BC₃²²⁺ as an irregular planar cluster: a two-sided bound from Temple's inequality, with the next level bounded by Sturmians

An electron moves around these fixed nuclei, with positions (x, y, z) in bohr:
  1: charge 5 at (−0.21, 0.01, 0)
  2: charge 6 at (−0.02, −0.07, 0)
  3: charge 6 at (0.03, 0.09, 0)
  4: charge 6 at (0.12, −0.02, 0)
E is the ground-state energy. In atomic units, without the constant repulsion between the nuclei, H = −∇²/2 + V, where V is the sum over the nuclei of −(charge)/(distance from the nucleus). Write Δ for ∇².
A variational calculation with many Gaussians gives E ≈ −115.57 (computed). It guides the search, but the proof does not rely on it. The task is to bound E from both sides, without a basis set. Proved bounds are rounded outwards at each step, and the window comes from the printed bounds.

Let E₁ be the next level among states that are even in z, as the lowest one is. On these states (H − E)(H − E₁) ≥ 0, as no level lies between. For a trial state with mean ⟨H⟩ < E₁ and variance σ² = ⟨H²⟩ − ⟨H⟩², that gives
  ⟨H⟩ − σ²/(E₁ − ⟨H⟩) ≤ E ≤ ⟨H⟩ (Temple's inequality).
E₁ may be replaced by a proved lower bound that is still above ⟨H⟩, but not by a variational estimate, which is too high. So first bound E₁ from below.

Let T = (k² − ∇²)/2. By the Birman–Schwinger principle, H has as many levels below −k²/2 as −kT⁻¹V has eigenvalues above k. For one nucleus of charge Z, that operator's eigenvalues are Z/n, and its eigenfunctions are the Sturmians of shell n, which are hydrogen-like orbitals that all have the exponent k. Keep the shells n ≤ N on each nucleus, and raise its other eigenvalues to Z/(N + 1). In the inner product ⟨f|T|g⟩, that gives
  −kT⁻¹V ≤ C + F,
where the number C is the sum of Z/(N + 1) over the nuclei, and F is the sum of Z(1/n − 1/(N + 1)) times the projection on each shell that is kept. F has finite rank, so its eigenvalues are those of a small matrix of the Sturmians' overlaps. These are polynomials times exponentials, such as (1 + kR) exp(−kR) for two 1s Sturmians a distance R apart. If C plus F's second largest eigenvalue on these states is at most k, then E₁ ≥ −k²/2. Here are the smallest such k, rounded up, as shells are added:
  N | size of the matrix | C | k | F's two largest eigenvalues | −k²/2, rounded down
  1 | 4 | 11.500 | 14.1 | 5.342, 2.532 | −100
  2 | 16 | 7.667 | 12.1 | 9.050, 4.393 | −74
  3 | 40 | 5.750 | 11.8 | 10.982, 5.964 | −70
At k = 11.8, the condition was verified in interval arithmetic, which proves E₁ ≥ −70.

Terms that are alike share a coefficient, and are written as sums:
  Σ is over all the nuclei
  Σ_B is over nucleus 2
  Σ_D is over nucleus 4
  Σ_K is over the pair (2, 3), 0.17 apart
  Σ_L is over the pair (2, 4), 0.15 apart
  Σ_M is over the pair (3, 4), 0.14 apart
  Σ_O is over the pair (1, 3), 0.25 apart
  Σ_T is over the triple (2, 3, 4)
  Σ_U is over the triple (1, 2, 3)
Inside a sum, a, b and d are the electron's distances from the first, second and third nucleus. So |∇a| = 1 and Δa = 2/a, and c = ∇a·∇b is the cosine of the angle between the directions to the two nuclei. Also r² = x² + y² + z².

Now take ψ = P, with P a combination of Slater-like functions, so that Hψ = VP − ΔP/2. The variance is the mean square of Hψ/ψ − ⟨H⟩, the deviation of the local energy. The tables of regions show where that is large, but do not steer the search. Each round scans a fixed list of functions, with exponents and constants sized from the variational calculation, skipping any that are nearly combinations of those in use. Of the candidates that do not raise ⟨H⟩ too far, it keeps the one that gives the least σ². The others shown are sampled afterwards, favouring a low σ² or ⟨H⟩ but leaving out near-ties with the one kept. These rounds are only computed, and the last state is then treated rigorously.

Using the computed E, draw an exponent at random near 0.9√(−2E), and round it. Start with equal orbitals on all the nuclei, P = Σ(exp(−14a)).
Then ⟨H⟩ ≈ −108 and σ² ≈ 4500. Temple's correction is about 4500/38 ≈ 120.

Round 1. The variance comes from these regions:
  region | probability | share of σ² | mean deviation there
  within 0.05 of nucleus 1 | 2% | 40% | 190
  within 0.05 of nucleus 2 | 4% | 14% | 60
  within 0.05 of nucleus 3 | 4% | 16% | 70
  within 0.05 of nucleus 4 | 4% | 15% | 70
  in between | 80% | 15% | −15
  over 0.2 from every nucleus | 6% | under 0.5% | −12
Some of the candidates have these Laplacians:
  f = Σ_K((a² − b²) exp(−40a)), Δf = Σ_K((−240a + 80b²/a + 1600a² − 1600b² + 160bc) exp(−40a)).
  f = exp(−14√(0.05 + r²)), Δf = (196r²/(0.05 + r²) + 14r²/((0.05 + r²)√(0.05 + r²)) − 42/√(0.05 + r²)) exp(−14√(0.05 + r²)).
  f = Σ_K(exp(−7a − 14b)), Δf = Σ_K((−14/a − 28/b + 245 + 196c) exp(−7a − 14b)).
With the coefficients that minimize σ² for each of the 90 candidates, the results include:
  function | its coefficient | ⟨H⟩ | σ²
  Σ_K((a² − b²) exp(−40a)) | 8.3 | −108.30 | 3850
  exp(−14√(0.05 + r²)) | 33 | −113.24 | 353
  Σ_U((a + b + d) exp(−4.7a − 4.7b − 4.7d)) | 26 | −107.95 | 521
  Σ_K(exp(−7a − 14b)) | 0.82 | −108.81 | 4360
Keep exp(−14√(0.05 + r²)). Rounded, P = Σ(exp(−14a)) + 30 exp(−14√(0.05 + r²)).
Then ⟨H⟩ ≈ −113.3 and σ² ≈ 360. Temple's correction is about 360/43 ≈ 8.4.

Round 2. The variance comes from these regions:
  region | probability | share of σ² | mean deviation there
  within 0.05 of nucleus 1 | 1% | 41% | 80
  within 0.05 of nucleus 2 | 3% | 7% | −26
  within 0.05 of nucleus 3 | 3% | 5% | −23
  within 0.05 of nucleus 4 | 2% | 5% | −22
  in between | 81% | 37% | within ±0.5
  over 0.2 from every nucleus | 10% | 5% | 13
Some of the candidates have these Laplacians:
  f = Σ_B(exp(−20a)), Δf = Σ_B((400 − 40/a) exp(−20a)).
  f = Σ_B(a exp(−20a)), Δf = Σ_B((2/a − 80 + 400a) exp(−20a)).
  f = Σ_K((a + b)² exp(−7a − 7b)), Δf = Σ_K((4(a + b)/a − 14(a + b)²/a + 4(a + b)/b − 14(a + b)²/b + 4(1 + c) − 56(1 + c)(a + b) + 98(1 + c)(a + b)²) exp(−7a − 7b)).
  f = Σ_O(ab exp(−10a − 10b)), Δf = Σ_O((2a/b + 2b/a − 20a(2 + c) − 20b(2 + c) + 2c + 200ab(1 + c)) exp(−10a − 10b)).
  f = Σ_K(exp(−7a − 7b)), Δf = Σ_K((−14/a − 14/b + 98 + 98c) exp(−7a − 7b)).
  f = Σ_O(exp(−14a)/(0.5 + b)), Δf = Σ_O((−28/(a(0.5 + b)) + 196/(0.5 + b) − 2/(b(0.5 + b)²) + 28c/(0.5 + b)² + 2/(0.5 + b)³) exp(−14a)).
With the coefficients that minimize σ² for each of the 89 candidates, the results include:
  function | its coefficient | ⟨H⟩ | σ²
  Σ_B(exp(−20a)) | 0.32 | −113.31 | 322
  Σ_B(a exp(−20a)) | no gain (meaning under about 1%)
  Σ_K((a + b)² exp(−7a − 7b)) | −22 | −114.31 | 278
  Σ_O(ab exp(−10a − 10b)) | 120 | −112.85 | 330
  Σ_K(exp(−7a − 7b)) | 4.1 | −114.35 | 203
  Σ_O(exp(−14a)/(0.5 + b)) | −0.51 | −114.27 | 191
Keep Σ_O(exp(−14a)/(0.5 + b)). Rounded, P = Σ(exp(−14a)) + 25 exp(−14√(0.05 + r²)) − 0.5 Σ_O(exp(−14a)/(0.5 + b)).
Then ⟨H⟩ ≈ −114.3 and σ² ≈ 190. Temple's correction is about 190/44 ≈ 4.3.

Round 3. The variance comes from these regions:
  region | probability | share of σ² | mean deviation there
  within 0.05 of nucleus 1 | under 0.5% | 2% | −2
  within 0.05 of nucleus 2 | 3% | 6% | −14
  within 0.05 of nucleus 3 | 3% | 7% | −12
  within 0.05 of nucleus 4 | 3% | 10% | −12
  in between | 81% | 65% | within ±0.5
  over 0.2 from every nucleus | 10% | 10% | 14
Some of the candidates have these Laplacians:
  f = x exp(−20√(0.02 + r²)), Δf = (400r²x/(0.02 + r²) + 20r²x/((0.02 + r²)√(0.02 + r²)) − 100x/√(0.02 + r²)) exp(−20√(0.02 + r²)).
  f = Σ_L((b − a) exp(−14b)), Δf = Σ_L((−2/a + 2/b − 56 + 28a/b − 196a + 196b + 28c) exp(−14b)).
  f = exp(−20√(0.02 + r²)), Δf = (400r²/(0.02 + r²) + 20r²/((0.02 + r²)√(0.02 + r²)) − 60/√(0.02 + r²)) exp(−20√(0.02 + r²)).
With the coefficients that minimize σ² for each of the 88 candidates, the results include:
  function | its coefficient | ⟨H⟩ | σ²
  Σ_K(exp(−7a − 7b)) | 2.1 | −114.71 | 132
  Σ_T(abd exp(−4.7a − 4.7b − 4.7d)) | −110 | −114.76 | 165
  x exp(−20√(0.02 + r²)) | 37 | −114.40 | 170
  Σ_L((b − a) exp(−14b)) | 0.92 | −114.33 | 176
  exp(−20√(0.02 + r²)) | 9.8 | −115.16 | 103
Keep exp(−20√(0.02 + r²)). Rounded, P = Σ(exp(−14a)) + 17 exp(−14√(0.05 + r²)) − 0.5 Σ_O(exp(−14a)/(0.5 + b)) + 10 exp(−20√(0.02 + r²)).
Then ⟨H⟩ ≈ −115.1 and σ² ≈ 100. Temple's correction is about 100/45 ≈ 2.2.

Round 4. The variance comes from these regions:
  region | probability | share of σ² | mean deviation there
  within 0.05 of nucleus 1 | under 0.5% | 6% | −1
  within 0.05 of nucleus 2 | 4% | 3% | −6
  within 0.05 of nucleus 3 | 3% | 7% | −8
  within 0.05 of nucleus 4 | 3% | 17% | −11
  in between | 82% | 63% | within ±0.5
  over 0.2 from every nucleus | 8% | 4% | 7
Some of the candidates have these Laplacians:
  f = Σ_D(a exp(−20a)), Δf = Σ_D((2/a − 80 + 400a) exp(−20a)).
  f = y² exp(−14√(0.05 + r²))/(0.05 + r²), Δf = (2/(0.05 + r²) − 98y²/((0.05 + r²)√(0.05 + r²)) − 14y²/(0.05 + r²)² + 196r²y²/(0.05 + r²)² + 70r²y²/((0.05 + r²)²√(0.05 + r²)) + 8r²y²/(0.05 + r²)³) exp(−14√(0.05 + r²)).
  f = Σ_D(a² exp(−14a)), Δf = Σ_D((6 − 84a + 196a²) exp(−14a)).
  f = x² exp(−14√(0.02 + r²))/(0.02 + r²), Δf = (2/(0.02 + r²) − 98x²/((0.02 + r²)√(0.02 + r²)) − 14x²/(0.02 + r²)² + 196r²x²/(0.02 + r²)² + 70r²x²/((0.02 + r²)²√(0.02 + r²)) + 8r²x²/(0.02 + r²)³) exp(−14√(0.02 + r²)).
  f = Σ_L(exp(−7a − 14b)), Δf = Σ_L((−14/a − 28/b + 245 + 196c) exp(−7a − 14b)).
With the coefficients that minimize σ² for each of the 87 candidates, the results include:
  function | its coefficient | ⟨H⟩ | σ²
  Σ_D(a exp(−20a)) | 3.1 | −115.31 | 81.6
  y² exp(−14√(0.05 + r²))/(0.05 + r²) | no gain
  Σ_D(a² exp(−14a)) | −15 | −115.17 | 95.2
  x² exp(−14√(0.02 + r²))/(0.02 + r²) | 3.5 | −115.29 | 75.0
  Σ_L(exp(−7a − 14b)) | 0.24 | −115.19 | 100
Keep x² exp(−14√(0.02 + r²))/(0.02 + r²). Rounded, P = Σ(exp(−14a)) + 14 exp(−14√(0.05 + r²)) − 0.5 Σ_O(exp(−14a)/(0.5 + b)) + 12 exp(−20√(0.02 + r²)) + 4x² exp(−14√(0.02 + r²))/(0.02 + r²).
Then ⟨H⟩ ≈ −115.3 and σ² ≈ 76. Temple's correction is about 76/45 ≈ 1.7.

Round 5. The variance comes from these regions:
  region | probability | share of σ² | mean deviation there
  within 0.05 of nucleus 1 | under 0.5% | 5% | −1
  within 0.05 of nucleus 2 | 4% | 8% | −9
  within 0.05 of nucleus 3 | 3% | 11% | −10
  within 0.05 of nucleus 4 | 3% | 12% | −5
  in between | 83% | 62% | 1
  over 0.2 from every nucleus | 7% | 2% | 3.7
Some of the candidates have these Laplacians:
  f = Σ_O(exp(−14b)/(0.5 + a)), Δf = Σ_O((−28/(b(0.5 + a)) + 196/(0.5 + a) − 2/(a(0.5 + a)²) + 28c/(0.5 + a)² + 2/(0.5 + a)³) exp(−14b)).
  f = Σ_O(exp(−11.2a − 2.8b)), Δf = Σ_O((−22.4/a − 5.6/b + 7.84(17 + 8c)) exp(−11.2a − 2.8b)).
  f = Σ_D(a² exp(−40a)), Δf = Σ_D((6 − 240a + 1600a²) exp(−40a)).
  f = Σ_M(exp(−10a − 10b)), Δf = Σ_M((−20/a − 20/b + 200 + 200c) exp(−10a − 10b)).
  f = Σ_M(a² exp(−14b)), Δf = Σ_M((6 − 28a²/b + 196a² − 56ac) exp(−14b)).
With the coefficients that minimize σ² for each of the 86 candidates, the results include:
  function | its coefficient | ⟨H⟩ | σ²
  Σ_O(exp(−14b)/(0.5 + a)) | no gain
  Σ_O(exp(−11.2a − 2.8b)) | no gain
  Σ_D(a² exp(−40a)) | 86 | −115.35 | 68.2
  Σ_M(exp(−10a − 10b)) | 0.70 | −115.37 | 64.7
  x exp(−20√(0.02 + r²)) | 45 | −115.44 | 41.8
  Σ_M(a² exp(−14b)) | −5.9 | −115.25 | 63.8
Keep x exp(−20√(0.02 + r²)). Rounded, P = Σ(exp(−14a)) + 13 exp(−14√(0.05 + r²)) − 0.55 Σ_O(exp(−14a)/(0.5 + b)) + 12 exp(−20√(0.02 + r²)) + 4x² exp(−14√(0.02 + r²))/(0.02 + r²) + 50x exp(−20√(0.02 + r²)).
Then ⟨H⟩ ≈ −115.42 and σ² ≈ 42. Temple's correction is about 42/45 ≈ 0.93.

Round 6. The variance comes from these regions:
  region | probability | share of σ² | mean deviation there
  within 0.05 of nucleus 1 | under 0.5% | 9% | −8
  within 0.05 of nucleus 2 | 4% | 13% | −8
  within 0.05 of nucleus 3 | 3% | 14% | −7
  within 0.05 of nucleus 4 | 4% | 10% | −3
  in between | 82% | 51% | 1
  over 0.2 from every nucleus | 7% | 3% | 3.1
Some of the candidates have these Laplacians:
  f = Σ_O(b² exp(−14a)), Δf = Σ_O((6 − 28b²/a + 196b² − 56bc) exp(−14a)).
  f = Σ_K(exp(−11.2a − 2.8b)), Δf = Σ_K((−22.4/a − 5.6/b + 7.84(17 + 8c)) exp(−11.2a − 2.8b)).
  f = Σ_M((a + b) exp(−7a − 7b)), Δf = Σ_M((2/a + 2/b − 56 − 14a/b − 14b/a + 98a + 98b − 28c + 98ac + 98bc) exp(−7a − 7b)).
With the coefficients that minimize σ² for each of the 85 candidates, the results include:
  function | its coefficient | ⟨H⟩ | σ²
  Σ_M(a² exp(−14b)) | −3.9 | −115.49 | 37.2
  Σ_O(b² exp(−14a)) | −2.9 | −115.46 | 33.1
  Σ_K(exp(−11.2a − 2.8b)) | 0.13 | −115.45 | 40.5
  Σ_K(exp(−7a − 14b)) | no gain
  Σ_O(exp(−11.2a − 2.8b)) | 1.2 | −115.45 | 36.0
  Σ_M((a + b) exp(−7a − 7b)) | −2.1 | −115.47 | 38.4
Keep Σ_O(b² exp(−14a)). Rounded, P = Σ(exp(−14a)) + 13 exp(−14√(0.05 + r²)) − 0.4 Σ_O(exp(−14a)/(0.5 + b)) + 12 exp(−20√(0.02 + r²)) + 4x² exp(−14√(0.02 + r²))/(0.02 + r²) + 50x exp(−20√(0.02 + r²)) − 3 Σ_O(b² exp(−14a)).
Then ⟨H⟩ ≈ −115.46 and σ² ≈ 34. Temple's correction is about 34/45 ≈ 0.76.
One more round still finds a gain, but only six rounds were planned, so stop here.

For the last state kept, integration with interval arithmetic on boxes, with separate bounds at the nuclei and far away, gives −115.513 ≤ ⟨H⟩ ≤ −115.414 and σ² ≤ 34.3. Temple's correction is at most 34.3/45.4 ≤ 0.756, which proves −116.269 ≤ E ≤ −115.414, a window of 0.86.